He⁺ in a hard sphere with an electric field

In atomic units and without spin, H = ½p² − 2/r + 3z in the continuum ball r < 2, with ψ = 0 at its wall. Enclose E, the lowest level with L_z = 1. Levels are counted within that sector.

Bounds are rounded outwards (lower ones and floors down, upper ones up). Gaps come from the printed numbers.

Split off U = 3z, which is at least −6 in the ball. The rest separates, and local energies bound its first levels:
level | orbital | at least | with U = −6
1 | 2p | 0.574 | −5.426
2 | 3d | 2.485 | −3.515
3 | 4f | 4.572 | −1.428
4 | 3p | 5.046 | −0.954
5 | 5g | 6.919 | 0.919
6 | 4d | 8.273 | 2.273
7 | 6h | 9.547 | 3.547

Try f = r(2 − r)Y(1, 1), where Y(ℓ, m) are normalized spherical harmonics with Condon–Shortley signs.
  zY(1, 1) = r[(√5/5)Y(2, 1)], and ⟨r⟩ = 5/4.
With ⟨½p²⟩ = 21/8 and ⟨1/r⟩ = 7/8, E ≤ 2.625 − 1.75 ≤ 0.875, and the variance is 5.734. Temple's bound E ≥ ⟨H⟩ − variance/(ρ − ⟨H⟩) needs a floor ρ under level 2 but above ⟨H⟩, and −3.515 is too low.

To raise it, replace U by sU − 6(1 − s), so that every level rises with s. A floor ρ for one level then stays valid at larger s. There, each negative root of (H − ρ)v = μ(H − ρ)²v in a basis gives a floor ρ + 1/μ for one of the levels below (Lehmann). With 105 polynomials, and each s chosen beforehand from their Ritz values:
s | floor used | new floors, from level 1 | seconds, given the matrices
0.2 | 3.547 for level 7 | −4.275, −2.341, −0.238, 0.233, 2.116, 3.463 | 0.006
0.4 | 3.463 for level 6 | −3.218, −1.218, 0.927, 1.398, 3.306 | 0.007
0.7 | 3.306 for level 5 | −1.794, 0.381, 2.597, 3.120 | 0.007
0.75 | 3.120 for level 4 | −1.573, 0.638, 2.865 | 0.004
1 | 2.865 for level 3 | −0.532, 1.886 | 0.004
With ρ = 1.886 as the floor for level 2, the single function f gives about 0.8750 − 5.734/1.011, so E ≥ −4.8. Four orthogonal functions, each normalized, do better:
function | row of H | row of H² | coefficient
r(2 − r)Y(1, 1) | 0.88, 1.73, 0, 0 | 6.50, 7.79, 5.95, 3.55 | 10
r²(2 − r)Y(2, 1) | 1.73, 3.00, 1.99, 2.05 | 7.79, 26.00, 52.56, 19.00 | −7
r²(2 − r)(r − 7/5)Y(2, 1) | 0, 1.99, 10.21, 0.74 | 5.95, 52.56, 221.12, 21.80 | 1
r³(2 − r)Y(3, 1) | 0, 2.05, 0.74, 5.50 | 3.55, 19.00, 21.80, 64.69 | 1
That mixture has ⟨H⟩ ≈ −46.57/151 ≈ −0.31, ⟨H²⟩ ≈ 350.97/151 ≈ 2.32 and variance 2.22, so −1.4 ≤ E ≤ −0.3.

Lehmann's lower bound is Temple's for the best mixture. Here it and Ritz's upper bound use polynomials in r, x, y and z that vanish at the wall, and Δ ≈ 2.42 is the distance to level 2.
degree | functions | Lehmann from 1.886 | Ritz | gap/Δ | seconds, given the matrices
2 | 1 | −4.8 | 0.9 | 2.4 | 0.003
3 | 3 | −0.89 | −0.18 | 0.29 | 0.005
4 | 6 | −0.553 | −0.461 | 0.038 | 0.005
5 | 10 | −0.533 | −0.522 | 0.0045 | 0.005
6 | 15 | −0.53174 | −0.53078 | 4.0e-4 | 0.006
8 | 28 | −0.531498 | −0.531487 | 4.5e-6 | 0.005
10 | 45 | −0.531489398 | −0.531489301 | 4.0e-8 | 0.006
The first floor, −3.515, is below E itself.

The best function has ⟨z⟩ ≈ −0.674 (f has 0), and its largest weights are 0.6186 on Y(1, 1), 0.3202 on Y(2, 1), 0.0561 on Y(3, 1), 0.0048 on Y(4, 1) and 2.4e-4 on Y(5, 1) (uncertified).

Scaling the applied field:
factor | steps in s | level 2's floor before | after | lower | upper
0.1 | 1 | 1.885 | 2.478 | 0.56192 | 0.56193
0.3 | 1 | 0.685 | 2.427 | 0.46541 | 0.46542
0.7 | 3 | −1.715 | 1.999 | 0.00655 | 0.00656
1 | 5 | −3.515 | 1.886 | −0.53149 | −0.53148
1.3 | 6 | −5.315 | 1.505 | −1.19648 | −1.19647